A sum of squares for two coupled anharmonic coordinates

(a) A particle in two dimensions has H = −∇² + V with V = 9x⁴ + x²y/4 + 9x² − xy/4 + 4y² (ħ²/2m = 1). E₀ is its lowest energy. Enclose E₀ between a sum of squares and a Gaussian.
(b) As in (a), with V = 9x⁴ + 4x²y + 9x² − xy/4 + 4y².
(c) As in (a), with V = 9x⁴ + 9x²y + 9x² − xy/4 + 4y².

Bounds are rounded outwards (lower ones down, upper ones up). Gaps and percentages come from the rounded numbers as printed.

(a) For any real vector field W, H = ΣAᵢ†Aᵢ + U with Aᵢ = ∂ᵢ + Wᵢ and U = V + div W − |W|². So E₀ ≥ min U.

W = (27x/8, 31y/16) has div W = 85/16 and |W|² = 729x²/64 + 961y²/256, so
  U = 9x⁴ + x²y/4 − 153x²/64 − xy/4 + 63y²/256 + 85/16
    = 9(x² + y/72 − 5/36)² + (7/64)(x − 8y/7)² + (1637/16128)(y + 280/1637)² + 16815/3274
and E₀ ≥ 16815/3274 > 5.135.

Upper bound. Let ψ² be Gaussian with covariance C = [[α, κ], [κ, β]] and mean (x₀, y₀), so that its kinetic energy is tr C⁻¹/4. Here ⟨V⟩ = 9x₀⁴ + 54x₀²α + 27α² + x₀²y₀/4 + x₀κ/2 + y₀α/4 + 9x₀² + 9α − x₀y₀/4 − κ/4 + 4y₀² + 4β. With α = 1/8, β = 1/4, κ = 0, x₀ = 0 and y₀ = 0, E₀ ≤ (2 + 1) + (27/64 + 9/8 + 1) = 355/64 < 5.547.

So 5.135 ≤ E₀ ≤ 5.547, a gap of 7.4% of the zero-point energy. Numerically (uncertified) E₀ ≈ 5.5341. On the same scale the lower bound misses it by 7.2%, and the upper by 0.23%.

(b) W = (9x/5, 9y/5) has div W = 18/5 and |W|² = 81x²/25 + 81y²/25, so
  U = 9x⁴ + 4x²y + 144x²/25 − xy/4 + 19y²/25 + 18/5
    = 9(x² + 2y/9)² + (144/25)(x − 25y/1152)² + 72079y²/230400 + 18/5
and E₀ ≥ 18/5 = 3.6.

W = (13x/4, 7y/4) has div W = 5 and |W|² = 169x²/16 + 49y²/16, so
  U = 9x⁴ + 4x²y − 25x²/16 − xy/4 + 15y²/16 + 5
    = 9(x² + 2y/9 − 5/54)² + (5/48)(x − 6y/5)² + (247/720)(y + 400/741)² + 4765/988
and E₀ ≥ 4765/988 > 4.822.

Upper bound. Here ⟨V⟩ = 9x₀⁴ + 54x₀²α + 27α² + 4x₀²y₀ + 8x₀κ + 4y₀α + 9x₀² + 9α − x₀y₀/4 − κ/4 + 4y₀² + 4β. With α = 1/8, β = 1/4, κ = 0, x₀ = 0 and y₀ = −1/20, E₀ ≤ (2 + 1) + (27/64 − 1/40 + 9/8 + 101/100) = 8851/1600 < 5.532.

So 4.822 ≤ E₀ ≤ 5.532, a gap of 13% of the zero-point energy. Numerically (uncertified) E₀ ≈ 5.5120. On the same scale the lower bounds 3.600 and 4.822 miss it by 35% and 13%, and the upper by 0.36%.

(c) W = (5x/4, 5y/4) has div W = 5/2 and |W|² = 25x²/16 + 25y²/16, so
  U = 9x⁴ + 9x²y + 119x²/16 − xy/4 + 39y²/16 + 5/2
    = 9(x² + y/2)² + (119/16)(x − 2y/119)² + 353y²/1904 + 5/2
and E₀ ≥ 5/2 = 2.5.

W = (3x, 5y/4) has div W = 17/4 and |W|² = 9x² + 25y²/16, so
  U = 9x⁴ + 9x²y − xy/4 + 39y²/16 + 17/4
    = 9(x² + y/2 − 1/36)² + (1/2)(x − y/4)² + (5/32)(y + 4/5)² + 2983/720
and E₀ ≥ 2983/720 > 4.14.

Upper bound. Here ⟨V⟩ = 9x₀⁴ + 54x₀²α + 27α² + 9x₀²y₀ + 18x₀κ + 9y₀α + 9x₀² + 9α − x₀y₀/4 − κ/4 + 4y₀² + 4β. With α = 1/8, β = 1/4, κ = 0, x₀ = 0 and y₀ = −1/8, E₀ ≤ (2 + 1) + (27/64 − 9/64 + 9/8 + 17/16) = 175/32 < 5.47.

So 4.14 ≤ E₀ ≤ 5.47, a gap of 25% of the zero-point energy. Numerically (uncertified) E₀ ≈ 5.416. On the same scale the lower bounds 2.50 and 4.14 miss it by 54% and 24%, and the upper by 1.0%.